Is there a gap in a chain that penalizes one entangled pair state?

Each site of an infinite chain has the states |0⟩, |1⟩, |2⟩, and H = Σhᵢ, where hᵢ acts on 2 consecutive sites as P₁ + P₂, with orthogonal projectors on
P₁: 3|01⟩ − 2|12⟩ − |20⟩
P₂: |21⟩
Bound Δ, the infimum of the positive spectrum over all finite defects and domain walls between zero-energy states.

All bounds are rounded outwards (lower ones down, upper ones up). The percentage width comes from the printed bounds, as does the percentage after “at least”, which is rounded down.

Up to period 3, the repeating patterns on which no term acts are 0, 1 and 2.

Upper bounds. H maps a finite defect in such patterns only to other shapes and positions of it, and any positive level among these is at least Δ (z is the Bloch phase per step, tried at ±1). A search of hundreds of defects for low levels gave these examples:
- …222 111… cannot move. On it H = 1.
- …111 2 000… and …111 01 000… form a closed class, which travels in steps of 1. On it 14H = [[5+2z+2z⁻¹,−6−3z⁻¹], [−6−3z,9]]. At z = −1 there is 1 zero mode, and the next level is 5/7.
- …000 1 222… and …000 20 222… form a closed class, which travels in steps of 1. On it 14H = [[13−6z−6z⁻¹,−3+2z⁻¹], [−3+2z,1]]. At z = 1 there is 1 zero mode, and the next level is 1/7.
- …111 21 222… reaches more than 1000 shapes. Keeping 3, 10, 40, 200, 1000 of them, always adding the narrowest neighbour (widths up to 3, 4, 12, 52, 252), and minimizing ⟨H²⟩/⟨H⟩, which ignores zero modes, gives Δ ≤ 0.941, 0.172, 0.1366, 0.135030, 0.135030, the last at z = 1.

On 3 sites, h₁+h₂ splits the strings on which it acts into connected classes:
001 012 020 122 202: [[9,−6,−3,0,0], [−6,13,2,−6,−3], [−3,2,1,0,0], [0,−6,0,4,2], [0,−3,0,2,1]]/14, eigenvalues 0 (×3), 4/7, 10/7
010 101 112 120 200: [[9,0,0,−6,−3], [0,9,−6,−3,0], [0,−6,4,2,0], [−6,−3,2,5,2], [−3,0,0,2,1]]/14, eigenvalues 0 (×3), 6/7, 8/7
011 121 201 212 220: [[9,−6,−3,0,0], [−6,18,2,0,0], [−3,2,10,−6,−3], [0,0,−6,18,2], [0,0,−3,2,1]]/14, characteristic polynomial x(14x² − 25x + 7)(14x² − 31x + 13), eigenvalues 0, (25 − √233)/28, (31 − √233)/28, (25 + √233)/28, (31 + √233)/28
021 (and 3 more with this spectrum): 1

A short certificate, checked exactly, is M = 0.2{h₁,h₂} + 0.45{h₂,h₃} + 0.35{h₃,h₄} + 0.5{h₁,h₃} + 0.5{h₂,h₄} + {h₁,h₄} + ΣᵢΣ_P aᵢ(P) Pᵢ ≥ 0, where h = ΣP:
projector | a₁, a₂, a₃, a₄ | 1 − Σa
P₁ | 0.09, 0.3, 0.38, 0.18 | 0.05
P₂ | 0.1, 0.35, 0.38, 0.12 | 0.05
The anticommutators have total weight 1 at each distance up to 3, as in H², and farther terms commute and have products ≥ 0. So the translates of M add up to at most H² − 0.05H, and Δ ≥ 0.05.

Lower bounds. Let εₘ be the least nonzero level of m consecutive terms with open ends. Terms more than 1 apart commute, so their products are ≥ 0, and ‖h‖ ≤ 1. Squaring the block and adding its translates, as Knabe did, then gives Δ ≥ (mεₘ − 1)/(m − 1), which no length below makes positive. Gosset and Mozgunov's weights j(m + 1 − j) on the terms give (28/27)(ε₆ − 3/28) at m = 6. More flexibly, a semidefinite program makes Σᵢⱼhᵢhⱼ/(m − |i − j|) − γΣhᵢ/m + Y⊗1 − 1⊗Y ≥ 0 on the block, where Y acts on the excited states of m − 1 terms, within each class of strings that they connect. Over all translates Y cancels and only distant products are missing, so H² ≥ γH and Δ ≥ γ.
m | largest matrix | εₘ ≥ | in the class of | Gosset–Mozgunov | unknowns in Y | γ | seconds
2 | 5 | 0.3477 | 011 | none | 2 | fails (≈ −0.30) | 0.02
3 | 15 | 0.2390 | 0010 | none | 20 | 0.0831 | 0.08
4 | 29 | 0.1938 | 00102 | none | 159 | 0.1283 | 0.3
5 | 87 | 0.1718 | 001022 | 0.0316 | 1190 | 0.135028 | 2
6 | 181 | 0.1596 | 0010222 | 0.0544 | – | not run | 0.3

What mattered at m = 5. Each version of that inequality is limited by a worst block state (uncertified), whose products at distance 0, 1, … add up to about the best γ, in units of its energy. With Y = 0 it has 15, 37, 30, 14, 4% of its energy on successive terms, whereas Y forces equal shares.
version | % of its energy in the leading parts of h | products by distance | γ
Y = 0 | P₁: 70, P₂: 30 | 1.000, −1.060, 0.035, 0.001, ≈0 | none
no products beyond distance 1 | P₁: 64, P₂: 36 | 1.000, −1.000 | none
full | P₁: 81, P₂: 19 | 1.000, −0.889, 0.023, 0.001, ≈0 | 0.135028

So 0.135028 ≤ Δ ≤ 0.135030, a width of 0.0015% of the upper bound. The level ε₆ exceeds Δ by at least 18%.